A polyomino of 13 squares in the magnetic field B = 1.5

· · ■ ■ ·
· · ■ ■ ■
■ ■ ■ ■ ·
■ ■ ■ ■ ·

These unit squares have the origin at the picture's lower left corner. Bound the lowest eigenvalue λ₁ of the continuum (−i∇ − A)², with curl A = B and hard walls.

Bounds, including that on |A|, are rounded outwards (lower ones down, upper ones up). Percentages come from the printed bounds.

The flux is 1.5×13/2π = 3.10 quanta. Take A = B(0.1x − 0.5y + 0.5, 0.5x − 0.1y − 1).

hull corner | A/B | squared
(0, 0) | (0.5, −1) | 1.25
(4, 0) | (0.9, 1) | 1.81
(5, 2) | (0, 1.3) | 1.69
(5, 3) | (−0.5, 1.2) | 1.69
(4, 4) | (−1.1, 0.6) | 1.57
(2, 4) | (−1.3, −0.4) | 1.85
(0, 2) | (−0.5, −1.2) | 1.69

So |A| ≤ 1.37B, and by the triangle inequality no √λₙ moves faster than 1.37 per unit of B. If the bound so carried for level n exceeds Ritz value n − 1, Lehmann–Goerisch restores tight lower bounds below n. Each step thus spends at least one level. At B = 0, where Lehmann–Goerisch starts the chain from Liu's bound on a higher level, 2.3422 ≤ λ₁ ≤ 2.3425. Each row carries one bound to the next field, checks it against the Ritz value below it, and encloses λ₁ there.

at the old B | new B | carried bound | Ritz | λ₁
λ₂₂ ≥ 27.18 | 0.11 | (√27.18 − 0.1507)² ≥ 25.63 | λ₂₁ ≤ 25.41 | 2.343 to 2.345
λ₂₁ ≥ 25.22 | 0.13 | (√25.22 − 0.0274)² ≥ 24.94 | λ₂₀ ≤ 24.67 | 2.344 to 2.345
λ₁₉ ≥ 24.41 | 0.17 | (√24.41 − 0.0548)² ≥ 23.87 | λ₁₈ ≤ 23.64 | 2.346 to 2.347
λ₁₈ ≥ 23.48 | 0.21 | (√23.48 − 0.0548)² ≥ 22.95 | λ₁₇ ≤ 22.83 | 2.348 to 2.349
λ₁₇ ≥ 22.60 | 0.25 | (√22.60 − 0.0548)² ≥ 22.08 | λ₁₆ ≤ 21.80 | 2.350 to 2.351
λ₁₆ ≥ 21.66 | 0.38 | (√21.66 − 0.1781)² ≥ 20.03 | λ₁₅ ≤ 19.91 | 2.361 to 2.362
λ₁₅ ≥ 19.89 | 0.52 | (√19.89 − 0.1918)² ≥ 18.21 | λ₁₄ ≤ 18.10 | 2.378 to 2.379
λ₁₄ ≥ 18.01 | 0.56 | (√18.01 − 0.0548)² ≥ 17.54 | λ₁₃ ≤ 17.41 | 2.384 to 2.385
λ₁₃ ≥ 17.35 | 0.63 | (√17.35 − 0.0959)² ≥ 16.56 | λ₁₂ ≤ 16.40 | 2.395 to 2.396
λ₁₂ ≥ 16.35 | 0.76 | (√16.35 − 0.1781)² ≥ 14.94 | λ₁₁ ≤ 14.77 | 2.419 to 2.420
λ₁₁ ≥ 14.73 | 0.79 | (√14.73 − 0.0411)² ≥ 14.41 | λ₁₀ ≤ 14.28 | 2.425 to 2.427
λ₁₀ ≥ 14.20 | 0.97 | (√14.20 − 0.2466)² ≥ 12.40 | λ₉ ≤ 12.29 | 2.468 to 2.469
λ₉ ≥ 12.27 | 1.02 | (√12.27 − 0.0685)² ≥ 11.79 | λ₈ ≤ 11.73 | 2.481 to 2.482
λ₈ ≥ 11.67 | 1.09 | (√11.67 − 0.0959)² ≥ 11.02 | λ₇ ≤ 10.91 | 2.500 to 2.502
λ₇ ≥ 10.85 | 1.23 | (√10.85 − 0.1918)² ≥ 9.623 | λ₆ ≤ 9.523 | 2.543 to 2.544
λ₆ ≥ 9.430 | 1.38 | (√9.430 − 0.2055)² ≥ 8.210 | λ₅ ≤ 8.137 | 2.594 to 2.596
λ₅ ≥ 8.090 | 1.5 | (√8.090 − 0.1644)² ≥ 7.181 | λ₄ ≤ 6.815 | 2.63964 to 2.63997

After 17 steps with 1476 quintic functions (4.9 s), 2.63964 ≤ λ₁ ≤ 2.63997, a width of 0.11% of the magnetic shift, which is about 2.63997 − 2.3422 = 0.29777. Also 3.713 ≤ λ₂ ≤ 3.714 and 4.842 ≤ λ₃ ≤ 4.843. The Landau bound λ₁ ≥ B reaches 57% of λ₁, and the diamagnetic bound, which is the field-free 2.3422, reaches 89%. Uncertified, the field-free state has the position covariance C ≈ [0.427, 0.187; 0.187, 0.485], so its shift B² det C/tr C ≈ 0.425 in the best linear gauge is 1.43 times the true one.